A moment hierarchy for spins 1/2 on a polyhedron of 12 triangles and 12 quadrilaterals

All 20 sites have spin s = 1/2. H = Σ J Sᵢ·Sⱼ over 42 bonds:
J = 1 on the path 1–2–…–20, 1–3, 1–4, 1–18, 2–16, 2–17, 3–15, 4–6, 5–7, 5–18, 6–15, 7–9, 8–10, 8–18, 9–15, 10–12, 11–13, 11–18, 12–15, 13–19, 14–19, 14–20, 16–20, 17–20
It has 1,048,576 states and 24 site symmetries. Enclose its ground-state energy E₀.

Bounds are rounded outwards (lower ones down, upper ones up). Gaps and percentages come from the printed bounds.

Luttinger–Tisza. As a matrix, J + diag(μ) ⪰ 0 for μ = 2 on {1,3,5,6,8,9,11,12,14,16,17,19}, 4 on {2,4,7,10,13,20} and 6 on {15,18}. Then H + ½Σ μSᵢ² is a sum of squares, and E₀ ≥ −½Σ μ s(s+1) = −½(12×2×0.75 + 6×4×0.75 + 2×6×0.75) ≥ −22.500. With s² instead, unentangled states have ⟨H⟩ ≥ −7.500.

Or split H into solvable pieces and their symmetry images, and add up the minima. S(A) sums the spins on the sites A:
  S₁₅·S(3,6,9,12,14,16) ≥ −(1/2)×(3 + 1) = −2; likewise S₁₈·S(1,5,8,11,17,19)
  0.5 S₂·S(1,3,16,17) ≥ −0.5×(1/2)×(2 + 1) = −0.75 [6 images]
  0.25 S(1,2,3)² ≥ 0.25×(1/2)×(3/2) = 0.1875 [12 images]
Pairs in several pieces get their full J: 2×0.5 = 1 on 1–2, 1–3 (and pairs equivalent by symmetry). Subtract the squares' s(s+1) terms, 9×0.75 = 6.75. So E₀ ≥ −2×2 − 6×0.75 + 12×0.1875 − 6.75 = −13. Luttinger–Tisza's optimum would make S₁₅·S(3,6,9,12,14,16) ≈ −4.5, below its minimum.

From above, couple spins of sizes a and b to c (a ⊗ b → c), step by step. In a coupled state Sᵢ acts as gᵢS(A) (projection theorem), with g = 1 at first. Joining A to B adds the energy K times the product S(A)·S(B), where K = Σ J gᵢgⱼ over the bonds between them:
  Align S(1,3,5,6) to 2: g = 1/4, inner bonds 2×1×0.25 = 0.5.
  Align S(2,7,13,15,18) to 5/2: g = 1/5.
  Align S(8,9,11,12) to 2: g = 1/4, inner bonds 2×1×0.25 = 0.5.
  Align S(14,16,17,19) to 2: g = 1/4, inner bonds 2×1×0.25 = 0.5.
  S(1,3,5,6) with S₄, 2 ⊗ 1/2 → 3/2: product (3.75 − 6 − 0.75)/2 = −1.5, K = 4×1×(1/4) = 1, energy −1.5; g scales by (6 − 1.5)/3.75 = 6/5 and −1/5.
  S(14,16,17,19) with S₂₀, 2 ⊗ 1/2 → 3/2: product (3.75 − 6 − 0.75)/2 = −1.5, K = 4×1×(1/4) = 1, energy −1.5; g scales by (6 − 1.5)/3.75 = 6/5 and −1/5.
  S(8,9,11,12) with S₁₀, 2 ⊗ 1/2 → 3/2: product (3.75 − 6 − 0.75)/2 = −1.5, K = 4×1×(1/4) = 1, energy −1.5; g scales by (6 − 1.5)/3.75 = 6/5 and −1/5.
  S(1,3,4,5,6) with S(14,16,17,19,20), 3/2 ⊗ 3/2 → 3: product (12 − 3.75 − 3.75)/2 = 2.25, K = 0, energy 0; g scales by 1/2 and 1/2.
  S(1,3,4,5,6,14,16,17,19,20) with S(8…12), 3 ⊗ 3/2 → 9/2: product (24.75 − 12 − 3.75)/2 = 4.5, K = 0, energy 0; g scales by (12 + 4.5)/24.75 = 2/3 and 1/3.
  S(1,3,4,5,6,8…12,14,16,17,19,20) with S(2,7,13,15,18), 9/2 ⊗ 5/2 → 2: product (6 − 24.75 − 8.75)/2 = −13.75, K = 24×1×(1/10)×(1/5) = 0.48, energy −6.6.
So E₀ ≤ 3×0.5 − 3×1.5 − 6.6 = −9.6, with S = 2.

Matrix-product states of spin 2 keeping 10, 30, 100 and 300 multiplets (5 s) certify E₀ ≤ −10.820, −10.930, −10.935 and −10.935. From below, minimize ⟨H⟩ over moments that obey ⟨O†O⟩ ≥ 0 for O in a growing span of operators, and two commutator conditions that any ground state meets. Quadratics are Sᵢ·Sⱼ, Sᵢ×Sⱼ and the symmetric traceless tensors SᵢᵃSⱼᵇ. Gaps are relative to the best trial energy, −10.935:
  the identity and the 20 spins, which is Luttinger–Tisza with the best μ (17 moments, <0.1 s): E₀ ≥ −22.500, gap 106%
  + quadratics on the 42 bonds (138 moments, 0.2 s): E₀ ≥ −11.856, gap 8.4%
  + quadratics on 114 pairs within distance 2 (532 moments, 0.6 s): E₀ ≥ −11.412, gap 4.4%
  + quadratics on all 190 pairs (717 moments, 2 s): E₀ ≥ −11.232, gap 2.7%
  + ⟨[H, Sᵢ·Sⱼ×Sₖ]⟩ = 0 (717 moments, 2 s): E₀ ≥ −11.219, gap 2.6%
  + ⟨[O†, [H, O]]⟩ ≥ 0 (717 moments, 9 s): E₀ ≥ −11.164, gap 2.1%
  + Sᵢ(Sⱼ·Sₖ) and Sᵢ·Sⱼ×Sₖ on connected sites (3178 moments, 29 s): E₀ ≥ −10.979, gap 0.40%
So −0.5490 ≤ E₀/20 ≤ −0.5467. Entanglement gains at least −7.5 + 10.935 = 3.435, and the enclosure's width, 0.044, is 1.3% of that.

The quadratics gain 11.268 in reaching −11.232. That bound falls to −11.417 (2% of the gain lost) without Sᵢ·Sⱼ, falls to −11.335 (under 1% of the gain lost) without Sᵢ×Sⱼ and falls to −11.247 (under 1% of the gain lost) without the tensors.

Uncertified mean ⟨Sᵢ·Sⱼ⟩ in the last relaxation (trial state in brackets), for 114 of the 190 pairs:
  distance 1: −0.349 (−0.355) on 24 pairs like 1–2, 0.194 (0.226) on 6 pairs like 1–3, −0.314 (−0.314) on 12 pairs like 1–18
  distance 2: 0.221 (0.224) on 12 pairs like 1–5, 0.177 (0.202) on 12 pairs like 1–6, 0.195 (0.196) on 12 pairs like 1–8, 0.189 (0.192) on 6 pairs like 1–11
  distance 3: −0.170 (−0.180) on 24 pairs like 1–7
  distance 4: 0.143 (0.148) on 6 pairs like 2–7
The pieces' gap of 19% arises as the trial state's unrounded correlations give S₁₅·S(3,6,9,12,14,16) ≈ −1.88 against −2, 0.5 S₂·S(1,3,16,17) ≈ −0.71 against −0.75 and 0.25 S(1,2,3)² ≈ 0.32 against 0.1875.

With ⟨H⟩ at most the trial energy, quadratics and commutators certify that in any ground state ⟨Sᵢ·Sⱼ⟩, averaged over the 6 pairs like 1–3, is in [−0.159, 0.235], which leaves its sign open. Likewise S(S+1) ≤ 6.8, so the total spin is at most 2.